A sum of squares for two coupled anharmonic coordinates

(a) A particle in two dimensions has H = −∇² + V with V = x²y²/4 + 4y⁴ + x²y/2 + 2x² (ħ²/2m = 1). E₀ is its lowest energy. Enclose E₀ between a sum of squares and a Gaussian.
(b) As in (a), with V = x²y²/2 + 4y⁴ + x²y/2 + 2x².
(c) As in (a), with V = x²y² + 4y⁴ + x²y/2 + 2x².

Bounds are rounded outwards (lower ones down, upper ones up). Gaps and percentages come from the rounded numbers as printed.

(a) For any real vector field W, H = ΣAᵢ†Aᵢ + U with Aᵢ = ∂ᵢ + Wᵢ and U = V + div W − |W|². So E₀ ≥ min U.

W = (13x/10, 13y/10) has div W = 13/5 and |W|² = 169x²/100 + 169y²/100, so
  U = x²y²/4 + 4y⁴ + x²y/2 + 31x²/100 − 169y²/100 + 13/5
    = 4(y² − 17/80)² + (1/4)(xy + x)² + 3x²/50 + y²/100 + 3871/1600
and E₀ ≥ 3871/1600 > 2.41.

Upper bound. Let ψ² be Gaussian with variances (α, β) and mean (0, y₀), so that its kinetic energy is 1/(4α) + 1/(4β). Here ⟨V⟩ = y₀²α/4 + αβ/4 + 4y₀⁴ + 24y₀²β + 12β² + y₀α/2 + 2α. With α = 2/5, β = 1/5 and y₀ = 0, E₀ ≤ (5/8 + 5/4) + (1/50 + 12/25 + 4/5) = 127/40 < 3.18.

So 2.41 ≤ E₀ ≤ 3.18, a gap of 25% of the zero-point energy. Numerically (uncertified) E₀ ≈ 3.114. On the same scale the lower bound misses it by 23%, and the upper by 2.1%.

(b) W = (4x/3, 4y/3) has div W = 8/3 and |W|² = 16x²/9 + 16y²/9, so
  U = x²y²/2 + 4y⁴ + x²y/2 + 2x²/9 − 16y²/9 + 8/3
    = 4(y² − 2/9)² + (1/2)(xy + x/2)² + 7x²/72 + 200/81
and E₀ ≥ 200/81 > 2.46.

Upper bound. Here ⟨V⟩ = y₀²α/2 + αβ/2 + 4y₀⁴ + 24y₀²β + 12β² + y₀α/2 + 2α. With α = 2/5, β = 1/5 and y₀ = 0, E₀ ≤ (5/8 + 5/4) + (1/25 + 12/25 + 4/5) = 639/200 < 3.20.

So 2.46 ≤ E₀ ≤ 3.20, a gap of 24% of the zero-point energy. Numerically (uncertified) E₀ ≈ 3.134. On the same scale the lower bound misses it by 22%, and the upper by 2.1%.

(c) W = (11x/8, 11y/8) has div W = 11/4 and |W|² = 121x²/64 + 121y²/64, so
  U = x²y² + 4y⁴ + x²y/2 + 7x²/64 − 121y²/64 + 11/4
    = 4(y² − 121/512)² + (xy + x/4)² + 3x²/64 + 165583/65536
and E₀ ≥ 165583/65536 > 2.52.

Upper bound. Here ⟨V⟩ = y₀²α + αβ + 4y₀⁴ + 24y₀²β + 12β² + y₀α/2 + 2α. With α = 2/5, β = 1/5 and y₀ = 0, E₀ ≤ (5/8 + 5/4) + (2/25 + 12/25 + 4/5) = 647/200 < 3.24.

So 2.52 ≤ E₀ ≤ 3.24, a gap of 23% of the zero-point energy. Numerically (uncertified) E₀ ≈ 3.171. On the same scale the lower bound misses it by 21%, and the upper by 2.2%.